Making a bootstrap see the offset charge of a loop of three Josephson junctions

Superconducting islands 1 and 2 and the ground, 0, are joined by the junctions 1–0 (area 2), 1–2 (area 0.5) and 2–0 (area 0.75, two pairs at a time). A junction of the default area, 1, has capacitance C and Josephson energy 2, in units of e²/2C. A further capacitance 0.5C joins each of 1–0 and 2–0. H = 4(n − g)ᵀc⁻¹(n − g) + V, where c is the capacitance matrix in units of C, nⱼ = −i ∂/∂φⱼ counts Cooper pairs, with no cut-off, the offset charges are g = (0.2, 0.75), and
  V = −4 cos φ₁ − cos(φ₁ − φ₂) − 1.5 cos 2φ₂.
Bound the ground energy E₀.

Bounds, including those on the charging energy, ε and the shift, are rounded outwards (lower ones down, upper ones up). Gaps and percentages come from the printed numbers.

Here c = [3, −0.5; −0.5, 1.75], so the charging energy at g = 0 is 1.4n₁² + 0.8n₁n₂ + 2.4n₂². With the offsets it is 1.4n₁² + 0.8n₁n₂ + 2.4n₂² − 1.16n₁ − 3.76n₂ + 1.526. With uⱼ = exp(iφⱼ), n − g has the same commutators as n, so squares alone can't prove more than the ground energy at g = 0. But charges are integers, which makes each of these products P nonnegative:
  n₁(n₁ − 1), n₂(n₂ − 1), (n₁ + n₂)(n₁ + n₂ − 1), (n₁ − n₂)(n₁ − n₂ + 1)

Subtracting
  0.1n₂(n₂ − 1)
leaves the charging energy 1.4n₁² + 0.8n₁n₂ + 2.3n₂² − 1.16n₁ − 3.66n₂ + 1.526, which is at least 0.0184 for all real n. Its offset can only raise the energy, so E₀ ≥ 0.0184 + min ε, where ε is the local energy of any exp F under 1.4n₁² + 0.8n₁n₂ + 2.3n₂² + V. Take
  F = 1.03 cos φ₁ + 0.21 cos(φ₁ − φ₂) + 0.15 cos 2φ₂
  ∂₁F = −1.03 sin φ₁ − 0.21 sin(φ₁ − φ₂)
  ∂₂F = 0.21 sin(φ₁ − φ₂) − 0.3 sin 2φ₂
  ε = −0.910075 − 2.558 cos φ₁ − 0.2163 cos φ₂ + 0.74263 cos 2φ₁ − 0.1197 cos(φ₁ + φ₂) − 0.391 cos(φ₁ − φ₂) − 0.12 cos 2φ₂ + 0.2163 cos(2φ₁ − φ₂) + 0.1236 cos(φ₁ + 2φ₂) − 0.1236 cos(φ₁ − 2φ₂) + 0.063945 cos(2φ₁ − 2φ₂) + 0.1197 cos(φ₁ − 3φ₂) + 0.1035 cos 4φ₂
A sum of squares proves ε ≥ −3.37, so E₀ ≥ −3.3516. With more harmonics,
  F = 1.33 cos φ₁ + 0.21 cos φ₂ − 0.06 cos 2φ₁ + 0.25 cos(φ₁ − φ₂) + 0.11 cos 2φ₂ − 0.02 cos(2φ₁ − φ₂)
  ε = −1.44657 − 1.99481 cos φ₁ + 0.03848 cos φ₂ + 0.90853 cos 2φ₁ + 0.03722 cos(φ₁ + φ₂) − 0.32288 cos(φ₁ − φ₂) − 0.437285 cos 2φ₂ − 0.22344 cos 3φ₁ − 0.00348 cos(2φ₁ + φ₂) + 0.21658 cos(2φ₁ − φ₂) + 0.11704 cos(φ₁ + 2φ₂) − 0.01729 cos(φ₁ − 2φ₂) + 0.10626 cos 3φ₂ + 0.01008 cos 4φ₁ − 0.09384 cos(3φ₁ − φ₂) − 0.01056 cos(2φ₁ + 2φ₂) + 0.094885 cos(2φ₁ − 2φ₂) + 0.1045 cos(φ₁ − 3φ₂) + 0.05566 cos 4φ₂ + 0.00576 cos(4φ₁ − φ₂) − 0.0195 cos(3φ₁ − 2φ₂) − 0.0066 cos(2φ₁ − 3φ₂) + 0.00126 cos(4φ₁ − 2φ₂)
Now ε ≥ −3.1, so E₀ ≥ −3.0816. On the charge states (−1, 1), (0, 0), (0, 1), (1, 0), (1, 1),
  H = [1.926, −0.5, −2, 0, 0; −0.5, 1.526, 0, −2, 0; −2, 0, 0.166, −0.5, −2; 0, −2, −0.5, 1.766, 0; 0, 0, −2, 0, 1.206],
and the vector (0.51, 0.19, 1, 0.22, 0.59) gives E₀ ≤ −2.16.

Level L imposes ⟨O†O⟩ ≥ 0 on products of up to L of V's exponentials, or up to L − 1 and one charge, and ⟨O†PO⟩ ≥ 0 on products of up to L − 1. The duals are checked exactly. The gap is the distance to the best upper bound, relative to the shift E₀(g) − E₀(0) ≈ 0.0808.

L | free moments | lower bound without P | with P | gap | seconds
1 | 23 | −3.357 | −3.356 | 8.1 | 0.03
2 | 138 | −2.79315 | −2.72265 | 0.31 | 0.8

A trial state with all |nⱼ| ≤ 15 gives E₀ ≤ −2.698. At g = 0, the last bound without P and a similar trial state put E₀(0) in [−2.79315, −2.77949], so the shift lies in [0.0568, 0.0952]. At level 2 the heaviest term with P is about 0.48 O†PO, with P = n₂(n₂ − 1) and O ≈ 1 − 0.1u₁ + 0.5u₁⁻¹ − 0.1u₁u₂⁻¹ − 0.1u₂² − 0.1u₂⁻² − 0.3u₁⁻¹u₂, rounded to tenths and without any smaller terms.

kept at level 2 (selected cases) | lower bound | part of the full gain
no P | −2.79315 | 0%
only ⟨P⟩ ≥ 0 | −2.79171 | 2.0%
only single islands' P | −2.72265 | 100%
only P = n₁(n₁ − 1) | −2.79315 | 0%
only P = n₂(n₂ − 1) | −2.72265 | 100%
only P = (n₁ + n₂)(n₁ + n₂ − 1) | −2.79315 | 0%
everything | −2.72265 | 100%

The last optimum without P has ⟨n⟩ = g, and its least ⟨P⟩ is ⟨n₂(n₂ − 1)⟩ = −0.024, which no integer charge allows.

As the first offset varies, with the products P shifted to follow it:

g₁ | E₀, from level 2 and a trial state
0 | [−2.723, −2.698]
0.4 | [−2.723, −2.697]
0.6 | [−2.723, −2.697]
0.8 | [−2.723, −2.698]